Is there a bond in the 6hδ state of LiH³⁺?

An electron in ℝ³ has H = −½Δ − 3/r_A − 1/r_B in atomic units, with A and B fixed R apart. In ξ = (r_A+r_B)/R and η = (r_B−r_A)/R, the level that becomes 6h in the united atom, 6hδ, has axial angular momentum m = 2, no node in ξ and 3 nodes in η. With its energy E(R), does W = E + 3/R have a well, or dip under its limit at infinite R?

Bounds are rounded outwards (lower ones down, upper ones up), with distances after "good to" rounded up. The percentage and the limit on t come from the printed numbers, and are rounded down.

3dδ, 4fδ, 5gδ and 6hδ never cross, so at large R they end at −1/2 (n = 3 on A), −9/32 (n = 4 on A), −9/50 (n = 5 on A) and −1/8 (n = 6 on A), 6hδ with parabolic numbers n₁ = 0, n₂ = 3. There W ≈ −1/8 + 2/R − 9/R² − 38/R³ (uncertified), which repels at long range through the charges 1 and 2 of the fragments.

With E = −2p²/R², 2r_Ar_B(H−E) is the sum of X = −∂(ξ²−1)∂ + 4/(ξ²−1) + p²(ξ²−1) − 4Rξ on ξ > 1 and Y = −∂(1−η²)∂ + 4/(1−η²) + p²(1−η²) − 2Rη on |η| < 1. X's lowest eigenvalue α and Y's fourth β grow with p and cancel at the level, so 6hδ lies above a trial energy exactly when α + β > 0 there. On Laguerre and Legendre series, X and Y are diagonal plus a sum of squares. Dropping the squares beyond a cut gives exact floors under α and β, and zeroing the coefficients beyond it gives ceilings. At R = 22, cuts at N Laguerre and L Legendre terms give:
N | L | W ≥ | W ≤ | above −1/8?
2 | 5 | −0.2637 | −0.0401 | undecided
2 | 7 | −0.1240 | −0.0540 | yes
2 | 9 | −0.0709 | −0.0588 | yes
3 | 11 | −0.0608 | −0.0601 | yes

By the virial theorem the product RE falls as R grows, with slope −⟨−½Δ⟩. So a floor under E at R keeps W ≥ −1/8 inwards as far as (RE + 3)/(−1/8). From R = 150:
E(150) ≥ −0.133, so RW ≥ 150×(−0.133) + 3 = −16.95, good to 136.
E(136) ≥ −0.133, so RW ≥ 136×(−0.133) + 3 = −15.088, good to 121.
E(121) ≥ −0.134, so RW ≥ 121×(−0.134) + 3 = −13.214, good to 106.
E(106) ≥ −0.136, so RW ≥ 106×(−0.136) + 3 = −11.416, good to 92.
E(92) ≥ −0.137, so RW ≥ 92×(−0.137) + 3 = −9.604, good to 77.
E(77) ≥ −0.14, so RW ≥ 77×(−0.14) + 3 = −7.78, good to 63.
E(63) ≥ −0.144, so RW ≥ 63×(−0.144) + 3 = −6.072, good to 49.
E(49) ≥ −0.15, so RW ≥ 49×(−0.15) + 3 = −4.35, good to 35.
E(35) ≥ −0.163, so RW ≥ 35×(−0.163) + 3 = −2.705, good to 22.
E(22) ≥ −0.197, so RW ≥ 22×(−0.197) + 3 = −1.334, good to 11.
E(11) ≥ −0.233, so RW ≥ 11×(−0.233) + 3 = 0.437, which isn't negative.
These 11 steps (0.1 s) prove W ≥ −1/8 for all R ≤ 150. They exclude neither a well above −1/8 nor one beyond 150. The 2/R alone would allow steps of 2/(1/8) ≈ 16; the first is 14, and the shortest but the last 11.

At R = 22, E ≤ −0.19660 lies at least 0.0716 under −1/8, which is at least 52.5% of the repulsion 3/22. Multiplying both charges by t and dividing R by t multiplies E by t² and the repulsion by t³, so 6hδ would dip under its limit for t < 0.525.